A Landau-level droplet of 16 bosons at L = 26 with Coulomb repulsion: bounds from smaller clusters

16 bosons in the plane are restricted to one Landau level, with orbitals of angular momentum 0, 1, 2, … and total angular momentum L = 26, which leaves 2,339 states. A pair of relative angular momentum m (even) has the energy V_m = (2m − 1)!!/(2m)!!, which is 1/r in the lowest level, scaled. Bound the least interaction energy E.

Bounds are rounded outwards (lower ones down, upper ones up), the certificate's constant down, and the first term of each S(x) up. Gaps come from the printed numbers.

The energy is Σ V_m n_m, where n_m ≥ 0 is the mean number of pairs with that m, so conditions on the n_m bound it from below. The m of the 120 pairs sum to 16/2 times the part of L that isn't in the centre of mass, so Σ m n_m ≤ 16·26/2 = 208, a mean m ≤ 26/15. The optimum, on the convex hull of V_m, is n₀ = 16 and n₂ = 104, with V₀ = 1 and V₂ = 3/8, so E ≥ 16·1 + 104·(3/8) → 55.00.

The guiding-centre structure factor at wave number √x is a mean square. Averaged over directions, that says S(x) = 8 exp(x/2) + Σ n_m L_m(x) ≥ 0, with Laguerre's L_m. With the first term rounded up, that optimum has S(1.5) ≈ 16.94 + 16·1.000 + 104·(−0.875) ≈ −58.1. Imposing it at 19 points up to x = 5 gives 67.34, at n₀ ≈ 39.59, n₂ ≈ 56.81 and n₄ ≈ 23.59 (rounded afterwards). The rounded certificate is V_m ≥ 0.787 − 0.113 m + 0.213 L_m(1.5) for m = 0, 2, …, 26, so E ≥ 120·0.787 − 0.113·208 − 0.213·16.94 ≥ 67.32. The unrounded certificate, which isn't printed, proves the stronger 67.34.

Clusters give another bound. Let e_k(M) be the least energy of k particles with angular momentum M. Any k of the 16 have the same energy per pair as the whole, and a mean internal M ≤ 26(k − 1)/15, so the lower convex hull of e_k over all M ≤ 26 bounds that energy. Only M near the mean are listed, but the hull also takes in the others, bounded by diagonalization or by the hull for k − 1.
k = 3, mean M ≤ 52/15: for M = 0 to 8, e₃ ≥ 3, 3, 2.0625, 1.5937, 1.5937, 1.5395, 0.9897, 0.9897, 0.9259. The one internal state at M = 3 has (3 V₀ + 9 V₂)/4. The hull rests on M = 3 and 6, so E ≥ (120/3)·[(38/45)·1.5937 + (7/45)·0.9897] ≥ 59.98.
k = 4, mean M ≤ 26/5: for M = 1 to 10, e₄ ≥ 5.9999, 4.7499, 4.1249, 3.4999, 3.4999, 2.9901, 2.8753, 2.4446, 2.4446, 2.3707. The hull rests on M = 4 and 8, so E ≥ (120/6)·[(7/10)·3.4999 + (3/10)·2.4446] ≥ 63.66.
k = 5, mean M ≤ 104/15: for M = 2 to 11, e₅ ≥ 8.4374, 7.6562, 6.8749, 6.0937, 6.0172, 5.738, 5.028, 4.8664, 4.5121, 4.5121. The hull rests on M = 5 and 8, so E ≥ (120/10)·[(16/45)·6.0937 + (29/45)·5.028] ≥ 64.88.
k = 6, mean M ≤ 26/3: for M = 4 to 13, e₆ ≥ 11.2499, 10.3124, 9.3749, 9.3749, 8.6885, 8.2104, 7.7166, 7.596, 7.0676, 7.0676. The hull rests on M = 6 and 10, so E ≥ (120/15)·[(1/3)·9.3749 + (2/3)·7.7166] ≥ 66.15.
k = 7, mean M ≤ 52/5: for M = 6 to 15, e₇ ≥ 14.4374, 13.3437, 13.3437, 12.7041, 11.9225, 11.4976, 10.9796, 10.8929, 10.2357, 9.9086. The hull rests on M = 10 and 12, so E ≥ (120/21)·[(4/5)·11.9225 + (1/5)·10.9796] ≥ 67.05.
k = 8, mean M ≤ 182/15: for M = 8 to 17, e₈ ≥ 17.9999, 17.9999, 17.2333, 16.4379, 15.8266, 15.4703, 14.7701, 14.5257, 13.9843, 13.729. The hull rests on M = 12 and 14, so E ≥ (120/28)·[(14/15)·15.8266 + (1/15)·14.7701] ≥ 67.52.

From above, the best single configuration, in the orbitals 1¹⁴ 6² (exponents are occupations), has n₀, n₂, …, n₁₄ ≈ 48.79, 57.44, 2.29, 11.04, 0.10, 0.12, 0.23, 0 and, from all its unrounded n_m, E ≤ 73.53. Diagonalization gives 42.91, 56.58, 14.49, 5.64, 0.37, 0.01, 9×10⁻⁵, 6×10⁻⁷ and E ≤ 69.44.
bound | largest matrix | E ≥ | gap/69.44 | time
pairs | 1 | 55.00 | 21% | –
pairs and S(x) | 1 | 67.34 | 3.0% | 4 ms
k = 3 | 10 | 59.98 | 14% | 10 ms
k = 4 | 23 | 63.66 | 8.3% | 10 ms
k = 5 | 37 | 64.88 | 6.6% | 10 ms
k = 6 | 110 | 66.15 | 4.7% | 10 ms
k = 7 | 436 | 67.05 | 3.4% | 70 ms
k = 8 | 1297 | 67.52 | 2.8% | 1 s

For L = 23 to 28, the best of these methods, rerun at each L, put E in [70.77, 72.75], [69.69, 71.66], [68.60, 70.69], [67.52, 69.44], [66.46, 68.70], [65.53, 67.40].